Six strictly correlated electrons in a row of four Gaussian dots

On a continuous line, the density ρ is a sum of normalized peaks, with weights 2 for exp(−0.5x²), 2 for exp(−(x − 2)²), 1 for exp(−0.5(x − 5)²) and 1 for exp(−0.25(x − 8)²). Pairs at distance d repel with w = 1/(d + 1). V is the least mean repulsion of any plan, a joint distribution of the six positions with density ρ.

Bounds on the repulsion are rounded outwards (lower ones down, upper ones up). Gaps come from the printed numbers.

Let N(x) be the mean number to the left of x. For falling, convex w, Seidl's plan is optimal (Colombo, De Pascale and Di Marino): draw t uniformly from (0, 1), and put the electrons where N(x) = t, t + 1, t + 2, t + 3, t + 4 and t + 5. It keeps the count in every interval as steady as whole numbers allow. Here the electrons' territories meet at x = −0.01, 1.17, 2.04, 3.37 and 6.24.

To bound its energy, cut t into K equal slices. Since w is convex, a pair's mean repulsion in a slice is at least w at its mean distance (Jensen), and at most the chord of w there, drawn across all distances that the positions' ranges allow (w at the least, if they are unbounded). For K = 5, with the chords from unrounded positions:
t | ranges of the positions | mean positions | repulsion ≥ | ≤
0 to 0.2 | −∞ to −1.28, −0.01 to 0.24, 1.17 to 1.37, 2.04 to 2.20, 3.37 to 4.16, 6.24 to 6.94 | −1.755, 0.116, 1.271, 2.118, 3.772, 6.582 | 4.015 | 4.254
0.2 to 0.4 | −1.28 to −0.84, 0.24 to 0.48, 1.37 to 1.55, 2.20 to 2.38, 4.16 to 4.72, 6.94 to 7.66 | −1.045, 0.358, 1.459, 2.291, 4.452, 7.300 | 4.017 | 4.060
0.4 to 0.6 | −0.84 to −0.52, 0.48 to 0.72, 1.55 to 1.71, 2.38 to 2.60, 4.72 to 5.19, 7.66 to 8.36 | −0.6776, 0.6008, 1.6312, 2.4865, 4.9592, 8.0057 | 3.974 | 4.009
0.6 to 0.8 | −0.52 to −0.26, 0.72 to 0.96, 1.71 to 1.88, 2.60 to 2.88, 5.19 to 5.67, 8.36 to 9.19 | −0.3876, 0.8394, 1.7949, 2.7295, 5.4296, 8.7527 | 3.902 | 3.939
0.8 to 1 | −0.26 to −0.01, 0.96 to 1.17, 1.88 to 2.04, 2.88 to 3.37, 5.67 to 6.24, 9.19 to ∞ | −0.129, 1.065, 1.955, 3.097, 5.948, 9.980 | 3.740 | 3.882

Averaging over the slices, with the last upper bound standing for V in gap/V:
K | V ≥ | V ≤ | gap/V | time
1 | 3.90 | 6.61 | 69% | 0.03 s
2 | 3.91 | 4.46 | 14% | 0.03 s
5 | 3.9296 | 4.0288 | 2.5% | 0.08 s
20 | 3.9332 | 3.9432 | 0.25% | 0.3 s
100 | 3.93361 | 3.93462 | 0.026% | 1 s
500 | 3.933662 | 3.933791 | 0.0033% | 6 s

The dual certificate is the Kantorovich potential u, whose slope at x is the leftward force from the other electrons when one is at x. With u(−∞) = 0, uncertified and from unrounded positions:
x | ρ | N(x) | the others | u′ | u
−2 | 0.11 | 0.046 | 0.0, 1.2, 2.1, 3.5, 6.4 | 0.24 | 1.04
−1 | 0.48 | 0.317 | 0.4, 1.5, 2.3, 4.5, 7.4 | 0.35 | 1.33
0 | 0.82 | 1.005 | −2.8, 1.2, 2.0, 3.4, 6.3 | 0.32 | 1.71
1 | 0.90 | 1.840 | −0.2, 1.9, 3.0, 5.8, 9.4 | 0.22 | 1.94
2 | 1.2 | 2.956 | −0.1, 1.1, 3.2, 6.1, 10.4 | −0.14 | 2.00
3 | 0.48 | 3.863 | −0.2, 1.0, 1.9, 5.8, 9.5 | −0.32 | 1.68
4 | 0.27 | 4.156 | −1.4, 0.2, 1.3, 2.2, 6.8 | −0.20 | 1.42
5 | 0.43 | 4.517 | −0.6, 0.6, 1.6, 2.5, 8.1 | −0.13 | 1.26
6 | 0.35 | 4.920 | −0.1, 1.1, 2.0, 3.1, 10.0 | −0.11 | 1.14
7 | 0.27 | 5.217 | −1.2, 0.3, 1.4, 2.2, 4.2 | −0.15 | 1.00
8 | 0.29 | 5.499 | −0.7, 0.6, 1.6, 2.5, 5.0 | −0.13 | 0.86
9 | 0.22 | 5.760 | −0.3, 0.9, 1.8, 2.8, 5.6 | −0.11 | 0.74
10 | 0.10 | 5.921 | −0.1, 1.1, 2.0, 3.1, 6.0 | −0.09 | 0.64
11 | 0.030 | 5.983 | 0.0, 1.2, 2.0, 3.3, 6.2 | −0.07 | 0.57

Moving the peaks, with their shapes fixed (K = 200):
centres | V ≥ | V ≤
0, 1, 2.5, 4 | 5.53675 | 5.53732
0, 1.5, 3.75, 6 | 4.60113 | 4.60161
0, 3, 7.5, 12 | 3.08257 | 3.08292
0, 4, 10, 16 | 2.58983 | 2.59020